Closing an energy window from both sides: two C–Cl σ bonds and two lone pairs of the molecule FC(Cl)Cl with its C–Cl4 bond stretched to 2.10 Å

The molecule CHCl₂F (SMILES FC(Cl)Cl, with its heavy atoms numbered from the left), with its C–Cl4 bond stretched from 1.77 to 2.10 Å. Bond lengths in Å: C–Cl3 1.77. We keep 8 electrons in 6 localized RHF/6-31G orbitals, and freeze the other 42. Filled in the mean field: 1 = σ(C–Cl3), 2 = p′(Cl4), 3 = p(Cl4), 4 = σ(C–Cl4). Empty: 5 = σ*(C–Cl4), 6 = σ*(C–Cl3).

H = Σ h_pq E_pq + ½ Σ (pq|rs)(E_pq E_rs − δ_qr E_ps), where E_pq = a_p†a_q + b_p†b_q, and a and b annihilate up and down electrons. Our bounds are for this finite model, defined by these rounded integrals, with h_pq = h_qp, (pq|rs) = (qp|rs) = (rs|pq) and all others zero. Repulsion integrals under 5 were replaced by their mean field. All energies are in millihartree.
h11 = −2907, h22 = −3087, h33 = −3086, h44 = −3326, h55 = −2793, h66 = −2163, h12 = −32, h13 = 13, h14 = −102, h15 = −91, h16 = −286, h24 = −17, h26 = 26, h34 = 11, h36 = −15, h45 = 173, h46 = 22, h56 = −108
(11|11) = 610, (11|22) = 202, (11|33) = 202, (11|44) = 318, (11|55) = 361, (11|66) = 537, (22|22) = 525, (22|33) = 467, (22|44) = 399, (22|55) = 351, (22|66) = 202, (33|33) = 524, (33|44) = 399, (33|55) = 351, (33|66) = 202, (44|44) = 508, (44|55) = 467, (44|66) = 321, (55|55) = 487, (55|66) = 372, (66|66) = 518
(14|14) = 13, (15|15) = 17, (16|16) = 142, (23|23) = 29, (24|24) = 23, (25|25) = 14, (34|34) = 23, (35|35) = 14, (45|45) = 140, (46|46) = 15, (56|56) = 23
(11|14) = 12, (11|15) = −6, (11|16) = 28, (11|24) = 7, (11|26) = 12, (11|34) = −6, (11|36) = −7, (11|45) = 103, (11|46) = 32, (22|15) = 16, (22|16) = 28, (22|26) = −17, (22|36) = 9, (22|45) = −102, (22|46) = −15, (22|56) = 16, (33|15) = 16, (33|16) = 28, (33|26) = −14, (33|36) = 11, (33|45) = −101, (33|46) = −15, (33|56) = 16, (44|12) = 6, (44|14) = 22, (44|15) = 23, (44|16) = 78, (44|45) = 6, (44|46) = −6, (44|56) = 11, (55|14) = 20, (55|15) = 15, (55|16) = 102, (55|45) = 61, (66|14) = 11, (66|15) = −6, (66|16) = 45, (66|26) = 11, (66|36) = −7, (66|45) = 110, (66|46) = 24, (66|56) = −10
(12|16) = 5, (14|15) = 13, (14|16) = 18, (14|45) = 14, (14|46) = 10, (14|56) = 12, (15|16) = 5, (15|46) = 10, (15|56) = 18, (16|45) = 49, (16|56) = −8, (24|25) = −16, (26|45) = 10, (34|35) = −16, (36|45) = −7, (45|46) = 13, (45|56) = −12, (46|56) = 14

We want a narrow window on the energy E of the lowest singlet. Is the lower bound or the trial state more at fault? The variational 2-RDM (two-electron reduced density matrix) lower bound, or bootstrap, is a semidefinite program. Its unknowns are the one- and two-body moments (expectation values), and it minimizes ⟨H⟩ under conditions that the true state meets. The moments that it finds, the minimizer, need not be those of any state. They can be taken real, and averaged over spin rotations. We start with the sum rules ⟨N⟩ = 8, ⟨E_pq N⟩ = 8⟨E_pq⟩ and ⟨S²⟩ = 0, and with ⟨O†O⟩ ≥ 0 for every O that removes two electrons (the P condition), adds two (Q) or moves one (G). At each step we try further conditions, going on to larger ones, up to a limit, if none gains much. We shortlist them by their results, and from that list keep the cheapest that gains at least nine tenths as much as the best. We then try some larger trial states, and take the smallest that would gain more than that condition did. As if full CI were out of reach, we allow at most 89 coefficients.

For orbital 1, say, α1 = a1†a1, β1 = b1†b1, α1′ = 1 − α1, n1 = E11, m1 = 2 − n1, S1 is its spin, and z1 and s1 project on zero and single occupation. A configuration lists the number of electrons in each orbital. The upper bound comes from a cheap configuration-interaction (CI) trial state, here CI in the configurations 222200, 222020, 022202 and 122111, at −14912.437. Its main configurations, with their weights rounded down, are 222200 96.6%, 222020 2.2%, 022202 0.88%, 122111 0.27%. We start from the minimizer's likeliest configuration, and add others, now and later, in order of their gains in perturbation theory. Numbers are computed in floating point unless they are called proved. Proved bounds are rounded outwards. Unproved energies and gains can be off by 1 in their last digit, as we round them so that they add up. Working uses the printed numbers, an expectation value given without working uses the unrounded moments, and a 0 may be a small number rounded.

Step 1. P, Q and G give −14916.593, which leaves a gap of 4.156. We show a few of the moments, rounded, in units of 10⁻⁴. We mostly pick ones that differ a lot from the trial state's, or that a test below depends on.
moment | meaning | trial state | minimizer
m4 | holes in σ(C–Cl4) | 471 | 552
n5 | electrons in σ*(C–Cl4) | 471 | 562
z1 | σ(C–Cl3) empty | 89 | 104
S1·S4 | spin correlation of σ(C–Cl3) and σ(C–Cl4) | −13 | −17
S1·S5 | spin correlation of σ(C–Cl3) and σ*(C–Cl4) | 7 | 14
E54² | a pair from σ(C–Cl4) to σ*(C–Cl4) | −2928 | −3118
E61² | a pair from σ(C–Cl3) to σ*(C–Cl3) | −1853 | −2000
Against the trial state, the minimizer changes the terms of H that move no electrons by +6.69. Among the others, it saves most on moving a pair from σ(C–Cl4) to σ*(C–Cl4) (−2.66), then a pair from σ(C–Cl3) to σ*(C–Cl3) (−2.08), then two electrons from σ(C–Cl3) and σ(C–Cl4) to σ*(C–Cl4) and σ*(C–Cl3) (−1.00).
With K = n5 + n6 electrons excited, ⟨K(K − 1)⟩/⟨K⟩ would be 1 for double excitations alone. It is 1.00 in the trial state and 1.20 in the minimizer, whose excitations come in larger bunches.

Erdahl's T1 condition is ⟨O†O + OO†⟩ ≥ 0 for any sum O of products of three annihilators. The three-body terms cancel. T2 is like T1, but for products of a creator followed by two annihilators. The negative eigenvalues of the whole T1 matrix, over spin orbitals, add up to −204 in those units, with most weight on products of the orbitals 156 (25%), 456 (20%), 146 (14%) and 145 (10%). Those of T2 add up to −1281, led by 5†45 (6%), 4†16 (6%), 6†46 (6%) and 6†56 (5%).

To find the numbered tests, we scan thousands of simple inequalities at the minimizer, and pick a few that it breaks, favouring short ones with a large estimated gain.

(1) W = S1·S6 − 3 S1·S5 vanishes unless σ(C–Cl3) has an unpaired electron. If only orbital 6 has one too, W ≥ −¾, and if only 5 has, W ≥ −¾. If both have, W is −½ in the quartet and ½ ± ½√13 in the doublets. So, rounding down, W ≥ −(11/8) s1.
⟨(11/8) s1 + S1·S6 − 3 S1·S5⟩ = (11/8)(26) + (−16) − 3(14) = −22.25, which is impossible. The trial state gives 2.6.

(2) The spin of σ(C–Cl3) can't pair fully with σ(C–Cl4) and σ*(C–Cl3) at once. They have spin j ≤ 1, and its product with a spin ½ is at least −(j + 1)/2. So S1·(S4 + S6) ≥ −s1.
⟨s1 + S1·S4 + S1·S6⟩ = 26 + (−17) + (−16) = −7, which is impossible. The trial state gives 0.1.

Three sets in braces give the orbitals for each of O's three factors. Doublet or quartet limits O to that spin.
A condition's cost is its number of Lagrange multipliers: one for an equation or inequality, and r(r + 1)/2 for each spin block with r rows, which makes 2034 for P, Q and G. Its least eigenvalue is that of its matrix at the current minimizer, in the moments' units, with a row for each distinct product of operators. Its gain is the rise in the bound when we add it and solve again.
To search for good orbitals for a type of condition, we estimate the gains of many choices, solve with up to three of the most promising, and list the best. Other candidates may just take the orbitals of a numbered test. In all we solve with 8 conditions, and list 5.
condition | cost | least eigenvalue | gain
(2) alone | 1 | – | 0.040
(2) for every choice of orbitals | 60 | – | 0.040
quartet T2 on {1,4,5,6}†{1,5}{4,5} | 78 | −12 | 0.311
T1 on {4,6}{5,6}{1,5,6} | 101 | −15 | 0.457
(1) for every choice of orbitals | 120 | – | 0.055
We keep T1 on {4,6}{5,6}{1,5,6}, and the gap falls to 3.699.

We can also lower the upper bound. The trial state has 5 coefficients, one for each spin-adapted configuration, and we try some with more.
trial state | coefficients | fall in energy
the same CI with 022022 and 222011 added | 7 | 1.219
CI with no singly occupied orbital (DOCI) | 15 | −2.605
multireference CISD (up to two electrons moved from 222200 or 222020) | 66 | 2.898
CISDT (up to three electrons moved from 222200) | 85 | 2.252
We move to the same CI with 022022 and 222011 added, at −14913.656, and the gap falls to 2.480.

Step 2. The unit is now 10⁻⁵.
moment | meaning | trial state | minimizer
m2 | holes in p′(Cl4) | 0 | 135
n5 | electrons in σ*(C–Cl4) | 5056 | 5575
z1 | σ(C–Cl3) empty | 944 | 998
m1n6 | holes in σ(C–Cl3) times electrons in σ*(C–Cl3) | 4047 | 4236
E54 | an electron from σ(C–Cl4) to σ*(C–Cl4) | 0 | 3188

The negative eigenvalues of T1 add up to −923, led by 156 (17%), 146 (15%), 456 (10%) and 145 (8%). Those of T2 add up to −7111, led by 4†16 (6%), 5†45 (5%), 5†16 (5%) and 4†45 (4%).

(3) This tests the amplitude for moving a pair from σ*(C–Cl4) to σ*(C–Cl3) with the T1 operators u = a1a6b6, v = a4a5b6 and w = a1a5b5, writing (u,v) for ⟨u†v + vu†⟩.
(u,u) = ⟨α1α6β6 + α1′α6′β6′⟩ = ⟨α1′ − α1′α6 − α1′β6 + α6β6⟩ = 1135 − 1112 − 1006 + 998 = 15
(v,v) = ⟨α4α5β6 + α4′α5′β6′⟩ = ⟨α4′ − α4′α5 − α4′β6 + α5β6⟩ = 2734 − 2690 − 206 + 258 = 96
(w,w) = ⟨α1α5β5 + α1′α5′β5′⟩ = ⟨α1′ − α1′α5 − α1′β5 + α5β5⟩ = 1135 − 147 − 203 + 2562 = 3347
(u,v) = ⟨a1†a6†a5a4⟩ = −8
(u,w) = ⟨a6†b6†b5a5⟩ = 241
(v,w) = ⟨a4†b6†b5a1⟩ = −408
For O = 10u − 4v − w, (O,O) = 100(15) + 16(96) + 3347 − 80(−8) − 20(241) + 8(−408) = −1061, which is impossible. The trial state gives 1605. Mixing in 1061/2666 ≈ 40% of the trial state would repair it, so alone it can close at most that much of the gap.

(4) This tests the amplitude for moving two electrons from σ(C–Cl3) and σ*(C–Cl4) to σ(C–Cl4) and σ*(C–Cl3) with the T2 operators u = b1†a1a6, v = b1†a4a5 and w = b4†a1a5.
(u,u) = ⟨α1β1′α6 + α1′β1α6′⟩ = ⟨α1′ − α1′β1′ − α1′α6 + β1′α6⟩ = 1135 − 998 − 1112 + 1006 = 31
(v,v) = ⟨β1′α4α5 + β1α4′α5′⟩ = ⟨α4′ − β1′α4′ + β1′α5 − α4′α5⟩ = 2734 − 176 + 203 − 2690 = 71
(w,w) = ⟨α1β4′α5 + α1′β4α5′⟩ = ⟨α1′ − α1′β4′ − α1′α5 + β4′α5⟩ = 1135 − 176 − 147 + 2526 = 3338
(u,v) = ⟨a1†a6†a5a4⟩ = −8
(u,w) = ⟨−a6†b4†b1a5⟩ = 408
(v,w) = ⟨−a4†b4†b1a1⟩ = −316
For O = 7u − 3v − w, (O,O) = 49(31) + 9(71) + 3338 − 42(−8) − 14(408) + 6(−316) = −1776, which is impossible. The trial state gives 630. So alone it can close at most 1776/2406 ≈ 74% of the gap.

Braces limit O to some orbitals.
We solve with 13 conditions, and list 8.
condition | cost | least eigenvalue | gain
(4) alone | 1 | – | 0.057
(3) alone | 1 | – | 0.006
quartet T2 on {1,4,5,6}†{1,5}{4,5} | 78 | −25 | 0.067
doublet T2 on {4,5}†{1,4,6}{1,4,6} | 171 | −46 | 0.045
T2 on {1,4}†{1,4}{5,6} | 172 | −54 | 0.119
T1 on {1,4,5,6} | 220 | −59 | 0.244
quartet T2 on {1,4,5,6} | 300 | −84 | 0.399
T1 on {1,5,6}{1,5,6}{2,3,4,5,6} | 685 | −60 | 0.344
We keep quartet T2 on {1,4,5,6}, and the gap falls to 2.081.

trial state | coefficients | fall in energy
CI with a fixed number of electrons in each group of orbitals (2 in {1,6}, 2 in {2}, 2 in {3}, 2 in {4,5}) | 10 | −0.082
the same CI with 222110, 212111, 220220, 202220, 022220, 222002, 221111 and 122021 added | 17 | 1.300
CI with at most two singly occupied orbitals | 75 | −2.191
CISDT (up to three electrons moved from 222200) | 85 | 1.033
We move to the same CI with 222110, 212111, 220220, 202220, 022220, 222002, 221111 and 122021 added, at −14914.956, and the gap falls to 0.781.

Step 3. The unit is now 10⁻⁴.
moment | meaning | trial state | minimizer
n5 | electrons in σ*(C–Cl4) | 530 | 551
n6 | electrons in σ*(C–Cl3) | 225 | 239
n5n6 | electrons in σ*(C–Cl4) times electrons in σ*(C–Cl3) | 48 | 66
E61² | a pair from σ(C–Cl3) to σ*(C–Cl3) | −1921 | −1951
E61E54 | electrons from σ(C–Cl3) to σ*(C–Cl3) and from σ(C–Cl4) to σ*(C–Cl4) | −941 | −989
Against the trial state, the minimizer changes the terms of H that move no electrons by +1.79. Among the others, it saves most on moving two electrons from σ(C–Cl3) and σ(C–Cl4) to σ*(C–Cl4) and σ*(C–Cl3) (−0.49), then a pair from σ(C–Cl3) to σ*(C–Cl3) (−0.43), then a pair from σ(C–Cl4) to σ*(C–Cl4) (−0.42).

The negative eigenvalues of T1 add up to −28, led by 156 (13%), 456 (13%), 266 (11%) and 146 (10%). Those of T2 add up to −259, led by 4†45 (5%), 1†26 (5%), 5†45 (5%) and 5†16 (4%).

T2′ extends T2 by letting each of its two squares add its own single annihilators, on any of the same orbitals, to O. We can ask that a few orbitals have a positive reduced density matrix, with only the electron numbers and spins that the other orbitals can complete. Its higher moments are new unknowns, shared with any other condition on those orbitals. A density matrix has a row for each allowed state. Higher moments are chosen to make the least eigenvalue as large as possible, even where kept conditions share them.
We solve with 15 conditions, and list 8.
condition | cost | least eigenvalue | gain
quartet T2 on {1,2,4,6} | 300 | −0.78 | 0.003
density matrices of {1,2,3}, {1,2,4}, {1,2,6} and {2,3,6} | 364 | −0.11 | 0.009
density matrix of {1,4,5,6} | 507 | −0.17 | 0.282
T1 on {1,5,6}{1,5,6}{2,3,4,5,6} | 685 | −3.7 | 0.067
quartet T2 on {1,4,5,6}†{1,4,5,6}{2,4,5,6} | 820 | −1.4 | 0.065
T1 on {1,2,4,5,6} | 875 | −2.5 | 0.041
density matrices of {1,2,4,6} and {1,4,5,6} | 1014 | −0.18 | 0.307
T2′ on {1,4,5}†{1,5,6}{2,4,6} | 2191 | −1.9 | 0.045
We keep the density matrix of {1,4,5,6}, and the gap falls to 0.499.

trial state | coefficients | fall in energy
the same CI with 122120 and 022211 added | 19 | 0.141
the same CI with 122120, 022211, 122210 and 222101 added | 21 | 0.226
the same CI with 122120, 022211, 122210, 222101, 122102, 022121, 122012 and 112202 added | 25 | 0.325
multireference CISD (up to two electrons moved from 222200 or 222020) | 66 | 0.379
We move to the same CI with 122120, 022211, 122210, 222101, 122102, 022121, 122012 and 112202 added, at −14915.281, and the gap falls to 0.174.

We stop here, as the gap is under 0.3.

These three additions cost 908. Leaving out each addition in turn would lose 0.000, 0.000 and 0.282. So quartet T2 on {1,4,5,6}, for one, could now be dropped. For comparison, with the last trial state, P, Q and G would leave 0.310 with all of T1 at a cost of 2695, or 0.089 with all of T2′ at a cost of 30201.

For the conditions that we kept, the Lagrange multipliers write H as a constant plus terms with nonnegative expectation values (a sum-of-squares certificate, too long to print). Rounding them and the trial state, checking in exact arithmetic and rounding the result outwards proves −14915.456 ≤ E ≤ −14915.281.
Evaluating the certificate in the trial state shows where the remaining gap is, rounded so as to add up: 0.003 in P, 0.028 in Q, 0.063 in G and 0.080 in the density matrix of {1,4,5,6}. The other conditions have under 0.001 each. Full CI, which is affordable here, gives −14915.361, so 0.080 of the gap is the trial state's own error.